Certified correlations of a spin-(½, 3/2) Heisenberg strip with two sites and one pentagon per cell

Each cell n ∈ ℤ has spins aₙ and bₙ of lengths ½ and 3/2 (ħ = 1), and

H = Σₙ [aₙ·bₙ + aₙ·aₙ₊₁ + bₙ·bₙ₊₂].

Bound the mean of O = bₙ·bₙ₊₁, averaged over n, in every ground state, and then other correlations.

Bounds, including those on probabilities, are rounded outwards (lower ones down, upper ones up). Widths and probabilities come from the printed bounds.

The spectrum of O runs from −3.75 to 2.25. A matrix-product state of bond dimension χ = 48 has energy at most U = −3.7296 per cell. A ground state of H is a trial state for H + tΣₙO, so if that operator's energy is at least L(t), then t⟨O⟩ ≥ L(t) − U.

For t = 2, that operator is the sum of the translates of

K = 0.71 a₂·b₂ + 0.29 a₃·b₃ + a₂·a₃ + b₁·b₃ + 1.065 b₁·b₂ + 0.935 b₂·b₃.

The lowest sectors of K begin at −6.469 for total spin ½, −5.546 for 3/2 and −3.869 for 5/2. So ⟨O⟩ ≥ (−6.469 + 3.7296)/2 ≥ −1.370.

For t = −2, take

K = 0.42 a₂·b₂ + 0.58 a₃·b₃ + a₂·a₃ + b₁·b₃ − 0.92 b₁·b₂ − 1.08 b₂·b₃.

The lowest sectors of K begin at −5.182 for total spin 3/2, −5.2785 for 5/2 and −4.657 for 7/2. So ⟨O⟩ ≤ (−5.279 + 3.7296)/(−2) ≤ 0.775.

Averaged over translations, any state's density matrix on the consecutive sites a₁, b₁, a₂, b₂, a₃, b₃, a₄, b₄ (written a₁…b₄) has equal marginals on its first and last six spins. Minimizing the energy over all such matrices, at round values of t picked with hindsight from the optimization below, gives:

t | L(t) | ⟨O⟩
−5 | −9.715 | ≤ 1.198
−2 | −4.781 | ≤ 0.526
−1 | −4.501 | ≤ 0.772
0.5 | −4.523 | ≥ −1.587
1 | −4.582 | ≥ −0.853
2 | −5.623 | ≥ −0.947

With t optimized for each side, and shown rounded, the interval closes as follows. Each row rests on separate certificates, which are not printed. Widths are fractions of the operator's spectral range.

best cluster tried of each length, by L(0) | L(0) | best t (lower, upper) | ⟨O⟩ | width | time
b₁…b₃ | −4.604 | 1.06, −2.133 | −1.124 to 0.690 | 30% | 0.1 s
b₁…a₄ | −4.526 | 1.13, −1.97 | −1.092 to 0.635 | 29% | 0.2 s
a₁…a₄ | −4.509 | 1.025, −1.7829 | −1.010 to 0.595 | 27% | 0.3 s
a₁…b₄ | −4.509 | 1.34, −1.742 | −0.768 to 0.518 | 21% | 5 s

Without any U, a₁…b₄ allows −3.001 to 2.25; with U = −2.99999 (χ = 1), −1.257 to 0.875; with U = −3.247 (χ = 2), −1.102 to 0.763; with U = −3.551 (χ = 4), −0.897 to 0.615.

The same method bounds other means. The last two columns, from the density matrix that gives L(0) and from the trial state, are uncertified.

operator | spectral range | proved on a₁…b₄ | width | at L(0) | trial state
aₙ·bₙ | 2 | −1.25 to 0.337 | 79% | −1.130 | −1.012
aₙ·aₙ₊₁ | 1 | −0.501 to 0.225 | 73% | −0.020 | −0.087
bₙ·bₙ₊₂ | 6 | −3.75 to −2.417 | 22% | −3.360 | −2.631
bₙ·aₙ₊₁ | 2 | −0.991 to 0.693 | 84% | 0.018 | 0.037
bₙ·bₙ₊₁ | 6 | −0.768 to 0.518 | 21% | −0.020 | −0.033
bₙ·aₙ₊₂ | 2 | −0.394 to 0.75 | 57% | 0.743 | 0.641
aₙ·aₙ₊₂ | 1 | −0.75 to 0.25 | 100% | −0.360 | −0.200
aₙ·bₙ₊₂ | 2 | −0.394 to 0.75 | 57% | 0.743 | 0.640
bₙ·aₙ₊₃ | 2 | −1.023 to 0.700 | 86% | 0.018 | −0.028

These averages over n have consequences. The spins aₙ and bₙ add up to 1 with mean probability 20.6 to 100.0%. The spins bₙ and bₙ₊₂ are entangled for at least some n, as −2.417 < −2.25, the limit for separable states. The signs of ⟨aₙ·bₙ⟩, ⟨aₙ·aₙ₊₁⟩, ⟨bₙ·aₙ₊₁⟩, ⟨bₙ·bₙ₊₁⟩, ⟨bₙ·aₙ₊₂⟩, ⟨aₙ·aₙ₊₂⟩, ⟨aₙ·bₙ₊₂⟩ and ⟨bₙ·aₙ₊₃⟩ stay open.